Frustrating spins 1/2 on a 13-site fragment of the triangular lattice

All 13 sites have spin s = 1/2. H = Σ J Sᵢ·Sⱼ over 20 bonds:
J = 1 on 1–2, 2–3, 3–4, 3–5, 4–7, 5–7, 6–7, 7–8, 7–9, 7–10, 9–11, 10–11, 11–12, 12–13
J = x on 4–5, 4–6, 5–8, 6–9, 8–10, 9–10
As x rises from 0, bound the first point x* at which the ground state's total spin changes.

Bounds are rounded outwards (lower ones down, upper ones up), and the intercepts and slopes of the states' lines are rounded up. Percentages come from the printed bounds.

Write H = A + xB. For x ≤ 0, Lieb–Mattis applies to the sublattices {1,3,7,11,13} and {2,4,5,6,8,9,10,12}, of spins 5×1/2 = 5/2 and 8×1/2 = 4, so S = 3/2. Let E be the lowest energy with S = 3/2, and F that of the other 6 sectors. Certified diagonalization (0.2 s) gives, at x = 0:
S | multiplets | energy ≥ | slope ⟨B⟩ ≤
1/2 | 429 | −5.093 | 0.501
3/2 | 572 | −5.542 | 1.315
5/2 | 429 | −4.845 | 1.373
7/2 | 208 | −4.099 | 1.421
9/2 | 65 | −2.148 | 1.449
The 2 sectors left out have energy ≥ −0.090.

Split B into solvable pieces, with S(…) summing spins:
  0.5 S₄·S(5,6) ≥ −0.5×(1/2)×(1 + 1) = −0.5; likewise S₅·S(4,8), S₉·S(6,10) and S₁₀·S(8,9)
  0.5 S₆·S(4,9) ≥ −0.5×(1/2)×(1 + 1) = −0.5; likewise S₈·S(5,10)
Pairs in several pieces get their full J: 2×0.5 = 1 on 4–5, 4–6 (and pairs equivalent by symmetry). So B ≥ −4×0.5 − 2×0.5 = −3. By Weyl, F ≥ −5.093 − 3x while E's state at x = 0 gives E ≤ −5.541 + 1.315x, so x* ≥ 0.448/4.315 ≥ 0.103.

E and F are concave, so they lie above their chords and below their states' lines ⟨A⟩ + x⟨B⟩. The spin holds while one of E's lines is under F's chords, and has changed once one of F's lines is under E's chords. A coarse scan first finds the spin changed at x = 0.5, so start there.
x = 0.5: E ≥ −4.933 with line −5.45 + 1.036x, and F ≥ −5.17 (S = 1/2) with line −4.785 − 0.769x.
  −5.541 + 1.315x minus F's chord is −0.448 at 0 and 0.2865 at 0.5, so x* ≥ 0.5×0.448/0.7345 ≥ 0.304.
  −4.785 − 0.769x minus E's chord is 0.757 at 0 and −0.2365 at 0.5, so x* ≤ 0.5×0.757/0.9935 ≤ 0.381.
x = 0.35: E ≥ −5.101 with line −5.513 + 1.182x, and F ≥ −5.083 (S = 1/2) with line −4.935 − 0.419x.
  [0, 0.35] is safe: at worst, at 0.35, −5.099 < −5.083.
  −5.513 + 1.182x minus F's chord is −0.0163 at 0.35 and 0.248 at 0.5, so x* ≥ 0.35 + 0.15×0.0163/0.2643 ≥ 0.3592.
  −4.935 − 0.419x minus E's chord is 0.01935 at 0.35 and −0.2115 at 0.5, so x* ≤ 0.35 + 0.15×0.01935/0.23085 ≤ 0.3626.
x = 0.365: E ≥ −5.083 with line −5.5103 + 1.1709x, and F ≥ −5.0894 (S = 1/2) with line −4.9261 − 0.447x.
  −5.5103 + 1.1709x minus F's chord is −0.017485 at 0.35 and 0.0064785 at 0.365, so x* ≥ 0.35 + 0.015×0.017485/0.0239635 ≥ 0.3609.
  −4.9261 − 0.447x minus E's chord is 0.01845 at 0.35 and −0.006255 at 0.365, so x* ≤ 0.35 + 0.015×0.01845/0.024705 ≤ 0.3613.

So 0.3609 ≤ x* ≤ 0.3613. The width is 0.11% of the lower end, and Weyl's bound reached 29% of that end. To first order in x, S = 1/2 would cross at (−5.093 + 5.542)/(1.315 − 0.501) ≈ 0.552. Classical spins start to cant near 0.333. Further diagonalization finds a ground state with S = 1/2 at x = 0.362, 0.5, 1, 1.5, 2, 3, 5 and 10.